Ground-state energy of soft matter in the plane with the contact repulsion max(0, 1 − r/1.9)^(3/2)

Identical classical particles lie in the plane at mean density 1, with the pair energy v(r) = max(0, 1 − r/1.9)^(3/2). They may coincide. Bound e₀, the infimum of the energy per particle e over all periodic configurations, with any cell and any number of particles in it.

Bounds are rounded outwards (lower ones down, upper ones up). Unless stated otherwise, gaps come from the printed bounds.

Poisson summation gives, for any smooth and rapidly falling radial h,
e = [ĥ(0) − h(0)]/2 + ½ Σ n (v − h)(r) + ½ Σ m ĥ(k),
where n is the mean number of partners at distance r, m ≥ 0 is the Bragg intensity at |k| > 0 (1 for each reciprocal vector of a lattice), and transforms use exp(−2πik·x). The first term is Cohn and Kumar's bound if h ≤ v and ĥ ≥ 0. Numerically v̂(0) = 2.59226, and v̂ stays above −10⁻⁵ up to k = 4.

The best trial crystal from a wider scan, and four of its rivals, with each pair on a site costing v(0) = 1. Both v and e use the unrounded r, and e covers all shells, with the tail bounded.
crystal | per site | first three r (n) on other sites | v(r) | e, at most
kagome | 1 | 0.931 (4), 1.612 (4), 1.861 (6) | 0.364, 0.0591, 0.00292 | 0.8558
triangular | 1 | 1.075 (6), 1.861 (6), 2.149 (6) | 0.286, 0.00292, 0 | 0.8678
honeycomb | 1 | 0.877 (3), 1.52 (6), 1.755 (3) | 0.395, 0.0896, 0.0211 | 0.8927
square | 2 | 1.414 (8), 2 (8), 2.828 (8) | 0.129, 0, 0 | 1.018
triangular | 3 | 1.861 (18), 3.224 (18), 3.722 (18) | 0.00292, 0, 0 | 1.027

A certificate of degree 3. With x = 0.5πr² and y = πk²/0.5, the transform takes x, x², x³ times e⁻ˣ to 1 − y, 2 − 4y + y², 6 − 18y + 9y² − y³ times 0.5^(−1) e⁻ʸ. So
h = (0.871 − 0.0344x + 0.43x² − 0.0805x³) e⁻ˣ has
ĥ = 0.5^(−1) (1.2136 − 0.2366y − 0.2945y² + 0.0805y³) e⁻ʸ.
Interval arithmetic proves h ≤ v and ĥ ≥ 0. It's nearly tight at r = 0.96 (v = 0.3480, h = 0.3475), r = 1.89 (v = 0.0003818, h = −1.780×10⁻⁵) and k = 0.67 (ĥ = 0.0012). With ĥ(0) = 2.4272 it gives e₀ ≥ 0.778.

Higher degrees, verified in the same way, with the best of five widths. Gaps are relative to the correlation energy, 0.4403, by which the upper bound undercuts the 1.2961 of uncorrelated particles. The shells (uncertified) are the first with a weight over 0.001 in the relaxed optimum, the cheapest n, m ≥ 0 that obey Poisson's formula to that degree. No configuration need have them.
degree | x/πr² | r (n) | k (m) | lower bound | gap | seconds (for that width)
3 | 0.5 | 0.964 (4.5), 1.888 (14.1) | 0.669 (0.83) | 0.7823 | 17% | 0.05
7 | 0.5 | 0.911 (2.9), 1.202 (2.47), 1.862 (10) | 0.643 (0.57), 1.156 (5.64) | 0.8346 | 4.8% | 0.08
15 | 1 | 0.982 (4.41), 1.387 (1.2), 1.861 (9.44) | 0.645 (0.45), 1.152 (6.01) | 0.8388 | 3.9% | 0.1
27 | 1 | 0.982 (4.4), 1.377 (1.19), 1.86 (9.42) | 0.645 (0.45), 1.151 (5.99) | 0.8391 | 3.8% | 0.2
41 | 0.8 | 0.983 (4.44), 1.389 (1.18), 1.86 (9.4) | 0.645 (0.45), 1.151 (6.01) | 0.8391 | 3.8% | 0.3
So 0.8391 ≤ e₀ ≤ 0.8558.

The gap, from unrounded values, shell by shell in the best trial state:
shell | n or m | share of gap
r = 0.931 | 4 | 1.1%
r = 1.612 | 4 | 15.0%
r = 1.861 | 6 | under 0.1%
k = 0.62 | 0.67 | 5.5%
k = 1.075 | 0.67 | 9.0%
k = 1.241 | 6 | 64.6%
Farther shells supply 4.8%.

The last h also proves e₀ ≥ 1.2641ρ − 0.425 at every density ρ.

The relaxed optimum ignores that particles are indivisible. Its shells, unrounded, give the count X in a random disc of area 2.8 the variance 0.104, but an integer with that mean has at least 0.16. Averaging (X − 2)(X − 3) ≥ 0 gives Yamada's condition Σ n γ(r) ≥ 5.2, where γ is the overlap of two such windows, which ends at r = 1.888. So h + λγ ≤ v adds 2.6λ to the bound. With λ ≈ 0.18 and a new h of degree 41, 0.8428 ≤ e₀ ≤ 0.8558, which closes 22% of the gap. The first shells move to r (n) = 1.008 (4.8), 1.211 (0.0020), 1.449 (1.21), 1.895 (9.45).